Building the Kantorovich potential of five atoms on 12 sites of a square lattice

A finite lattice model has five atoms, at most one per site. The sites are A (0,0), B (1,0), C (0,1), D (1,1), E (0,2), F (1,2), G (2,2), H (3,2), J (4,2), K (0,3), L (1,3), M (2,3):

  A B
  C D
  E F G H J
  K L M

The soft-core pair energy 200/(1 + r⁶/8) is rounded to w = 178, 100, 22, 12, 3, 2, 2, 1, 0, 0, 0 at squared distances r² = 1, 2, 4, 5, 8, 9, 10, 13, 16, 17, 20. The mean occupations are ρ = A 0.7, B 0.5, C 0.9, D 0.7, E 0.7, F 0.5, G 0.2, H 0.1, J 0.1, K 0.3, L 0.2, M 0.1. A plan is a mixture of configurations (lists of occupied sites) with these means, and V is the least mean repulsion of any plan. No quantum state with these occupations has less.

The pair energies are
    B   C   D   E   F   G   H   J   K   L   M
A 178 178 100  22  12   3   1   0   2   2   1
B     100 178  12  22  12   3   1   2   2   2
C         178 178 100  12   2   0  22  12   3
D             100 178 100  12   2  12  22  12
E                 178  22   2   0 178 100  12
F                     178  22   2 100 178 100
G                         178  22  12 100 178
H                             178   2  12 100
J                                   0   2  12
K                                     178  22
L                                         178

Given any potential u on the sites, call a configuration's repulsion minus its sum of u its net energy. If c is the lowest of the 792 net energies, averaging gives V ≥ c + Σ u_i ρ_i. Start from the Hartree potential Σ_{j≠i} w_ij ρ_j, rounded: u = A 342, B 363, C 486, D 509, E 420, F 472, G 255, H 91, J 27, K 246, L 280, M 160. The lowest is BCFHK, with c = 375 − 363 − 486 − 472 − 91 − 246 = −1283, so V ≥ −1283 + 1953.2 = 670.2.

If every lowest configuration has at most k atoms in a set S, but ρ(S) > k, raising u on S by δ gains δ(ρ(S) − k), until a fuller configuration ties. Each step scans many sets for an S with a large gain. It lists the configurations that are lowest, then one that ties with them soonest and its present net energy.
1. S = CDEF has ρ = 2.8 but gets 2 from BCFHK. BCEFH has 3 there, at 619 − 363 − 486 − 420 − 472 − 91 = −1213, so δ = 70. Now u = (342, 363, 556, 579, 490, 542, 255, 91, 27, 246, 280, 160), c = −1423, V ≥ 726.2.
2. S = ABCDJ has ρ = 2.9 but gets 2 from BCEFH, BCFHK. BCDFK has 3 there, at 892 − 363 − 556 − 579 − 542 − 246 = −1394, so δ = 29. Now u = (371, 392, 585, 608, 490, 542, 255, 91, 56, 246, 280, 160), c = −1481, V ≥ 752.3.
3. S = ACEG has ρ = 2.5 but gets at most 2 from BCDFK, BCEFH, BCFHK. BCEGL has 3 there, at 550 − 392 − 585 − 490 − 255 − 280 = −1452, so δ = 29. Now u = (400, 392, 614, 608, 519, 542, 284, 91, 56, 246, 280, 160), c = −1539, V ≥ 766.8.
4. S = AB has ρ = 1.2 but gets 1 from BCEFH, BCEGL. ABEFG has 2 there, at 639 − 400 − 392 − 519 − 542 − 284 = −1498, so δ = 41. Now u = (441, 433, 614, 608, 519, 542, 284, 91, 56, 246, 280, 160), c = −1580, V ≥ 775.
5. S = ABCDJM has ρ = 3 but gets 2 from ABEFG, BCEFH, BCEGL. ABCEG has 3 there, at 717 − 441 − 433 − 614 − 519 − 284 = −1574, so δ = 6. Now u = (447, 439, 620, 614, 519, 542, 284, 91, 62, 246, 280, 166), c = −1592, V ≥ 781.
6. S = ABCDFM has ρ = 3.4 but gets at most 3 from ABCEG, ABEFG, ACDGK, BCEFH, BCEGL. ABCEF has 4 there, at 980 − 447 − 439 − 620 − 519 − 542 = −1587, so δ = 5. Now u = (452, 444, 625, 619, 519, 547, 284, 91, 62, 246, 280, 171), c = −1607, V ≥ 783.
7. S = JLM has ρ = 0.4 but gets none from ABCEF, ABCEG, ABEFG, ACDFK, ACDGK, BCEFH. ADEFJ has 1 there, at 594 − 452 − 619 − 519 − 547 − 62 = −1605, so δ = 2. Now u = (452, 444, 625, 619, 519, 547, 284, 91, 64, 246, 282, 173), c = −1607, V ≥ 783.8.
8. S = M has ρ = 0.1 but gets none from ABCEF, ABCEG, ABEFG, ACDFK, ACDGK, ADEFJ, BCDEL, BCEFH. BCDEM has 1 there, at 775 − 444 − 625 − 619 − 519 − 173 = −1605, so δ = 2. Now u = (452, 444, 625, 619, 519, 547, 284, 91, 64, 246, 282, 175), c = −1607, V ≥ 784.
9. S = AHLM has ρ = 1.1 but gets 1 from ABCEF, ABCEG, ABEFG, ACDFK, ACDGK, ADEFJ, BCDEL, BCDEM, BCEFH. ACDEM has 2 there, at 784 − 452 − 625 − 619 − 519 − 175 = −1606, so δ = 1. Now u = (453, 444, 625, 619, 519, 547, 284, 92, 64, 246, 283, 176), c = −1608, V ≥ 784.1.

The lowest configurations can now be mixed into ρ, and such a plan attains the bound:
probability | configuration | repulsion | sum of u
0.2 | ABCEF | 178 + 178 + 22 + 12 + 100 + 12 + 22 + 178 + 100 + 178 = 980 | 2588
0.2 | ACDGK | 178 + 100 + 3 + 2 + 178 + 12 + 22 + 100 + 12 + 12 = 619 | 2227
0.2 | BCDEL | 100 + 178 + 12 + 2 + 178 + 178 + 12 + 100 + 22 + 100 = 882 | 2490
0.1 | ACDEM | 178 + 100 + 22 + 1 + 178 + 178 + 3 + 100 + 12 + 12 = 784 | 2392
0.1 | ACDFK | 178 + 100 + 12 + 2 + 178 + 100 + 22 + 178 + 12 + 100 = 882 | 2490
0.1 | ADEFJ | 100 + 22 + 12 + 0 + 100 + 178 + 2 + 178 + 0 + 2 = 594 | 2202
0.1 | BCEFH | 100 + 12 + 22 + 3 + 178 + 100 + 2 + 178 + 2 + 22 = 619 | 2227
Hence V = 0.2·980 + 0.2·619 + 0.2·882 + 0.1·784 + 0.1·882 + 0.1·594 + 0.1·619 = 784.1, which is 192.25 below the mean field, Σ_{i<j} w_ij ρ_i ρ_j = 976.35. Relative to that 192.25, the gap was 59% initially, 17% after step 2, 1.6% after step 5, 0.16% after step 7 and 0.052% after step 8.